Valence bonds for a Heisenberg magnet on a triangle with three tails

Site i has spin sᵢ and spin vector Sᵢ (ħ = 1). Enclose the lowest level E₀ of total spin 0, for
  (a) H = S₁·S₂ + S₁·S₃ + S₁·S₄ + S₂·S₃ + 4S₂·S₅ + S₃·S₆, with all spins 1/2
  (b) H = S₁·S₂ + S₁·S₃ + S₁·S₄ + S₂·S₃ + S₂·S₅ + S₃·S₆, with all spins 1/2
  (c) H = S₁·S₂ + S₁·S₃ + 3S₁·S₄ + S₂·S₃ + 3S₂·S₅ + 3S₃·S₆, with all spins 1/2
  (d) H = 3S₁·S₂ + 3S₁·S₃ + S₁·S₄ + 3S₂·S₃ + S₂·S₅ + S₃·S₆, with all spins 1/2

Bounds, including those on percentages, are rounded outwards (lower ones down, upper ones up). Percentages come from the rounded numbers as printed.

(a) Let (i j) be the singlet ↑ᵢ↓ⱼ − ↓ᵢ↑ⱼ. A basis is a = (1 2)(3 4)(5 6), b = (1 6)(2 3)(4 5), c = (1 2)(3 6)(4 5), d = (1 4)(2 3)(5 6), e = (1 6)(2 5)(3 4). The operator Tᵢⱼ = ½ − 2Sᵢ·Sⱼ is 1 minus the swap, and crossed bonds reduce by (1 3)(2 4) = (1 2)(3 4) + (1 4)(2 3). It turns a, b, c, d, e into
  T₁₂: 2a, −c, 2c, −a, −a
  T₁₃: a + d, b + c, b + c, a + d, −a − b − c − d
  T₁₄: −d, −d, a + b + c + d + e, 2d, a + b + c + d + e
  T₂₃: −d, 2b, −b, 2d, −b
  T₂₅: −e, −e, a + b + c + d + e, a + b + c + d + e, 2e
  T₃₆: −c, −c, 2c, a + b + c + d + e, a + b + c + d + e
Here H = 9/4 + K/2 with K = −T₁₂ − T₁₃ − T₁₄ − T₂₃ − 4T₂₅ − T₃₆, and
  Ka = −3a + c + d + 4e
  Kb = −3b + c + d + 4e
  Kc = −5a − 5b − 10c − 5d − 5e
  Kd = −5a − 5b − 5c − 10d − 5e
  Ke = −c − d − 10e

The characteristic polynomial is x⁵ + 36x⁴ + 474x³ + 2840x² + 7845x + 8100 = (x + 3)(x + 5)(x³ + 28x² + 235x + 540). At x = −13.84 − u, x³ + 28x² + 235x + 540 is −(u³ + 13.52u² + 34.5968u + 0.114…), which has no zero for u ≥ 0, and at x = −13.83 it has the other sign, about 0.23. The factor x + 5 vanishes at −5 and x + 3 vanishes at −3. So the lowest root lies between −13.84 and −13.83. Hence −4.67 ≤ E₀ ≤ −4.665. The best single pairing, (1 4)(2 5)(3 6), has −9/2, so resonance supplies between 3.5% and 3.7% of E₀.

(b) Here H = 3/2 + K/2 with K = −T₁₂ − T₁₃ − T₁₄ − T₂₃ − T₂₅ − T₃₆, and
  Ka = −3a + c + d + e
  Kb = −3b + c + d + e
  Kc = −2a − 2b − 7c − 2d − 2e
  Kd = −2a − 2b − 2c − 7d − 2e
  Ke = −c − d − 4e

The characteristic polynomial is x⁵ + 24x⁴ + 222x³ + 992x² + 2145x + 1800 = (x + 3)²(x + 5)²(x + 8). The lowest root is −8. Hence E₀ = −5/2 = −2.5. The best single pairing, (1 4)(2 5)(3 6), has −9/4, so resonance supplies about 10% of E₀. An eigenvector is 4a + 4b + 5c + 5d + 3e.

(c) Here H = 3 + K/2 with K = −T₁₂ − T₁₃ − 3T₁₄ − T₂₃ − 3T₂₅ − 3T₃₆, and
  Ka = −3a + 3c + 3d + 3e
  Kb = −3b + 3c + 3d + 3e
  Kc = −6a − 6b − 15c − 6d − 6e
  Kd = −6a − 6b − 6c − 15d − 6e
  Ke = −4a − 4b − 5c − 5d − 12e

The characteristic polynomial is x⁵ + 48x⁴ + 846x³ + 6912x² + 26001x + 34992 = (x + 3)(x + 9)²(x² + 27x + 144). The lowest root is −27/2 − 3√17/2 ≈ −19.6847. Hence E₀ = −15/4 − 3√17/4 ≈ −6.8423. The best single pairing, (1 4)(2 5)(3 6), has −27/4, so resonance supplies about 1.3% of E₀.

(d) Here H = 3 + K/2 with K = −3T₁₂ − 3T₁₃ − T₁₄ − 3T₂₃ − T₂₅ − T₃₆, and
  Ka = −9a + c + d + e
  Kb = −9b + c + d + e
  Kc = −2a − 2b − 13c − 2d − 2e
  Kd = −2a − 2b − 2c − 13d − 2e
  Ke = 4a + 4b + c + d − 4e

The characteristic polynomial is x⁵ + 48x⁴ + 894x³ + 8000x² + 33825x + 52272 = (x + 9)(x + 11)²(x² + 17x + 48). The lowest root is −17/2 − √97/2 ≈ −13.4244. Hence E₀ = −5/4 − √97/4 ≈ −3.7122. The best single pairing, (1 2)(3 6)(4 5), has −3, so resonance supplies about 19% of E₀.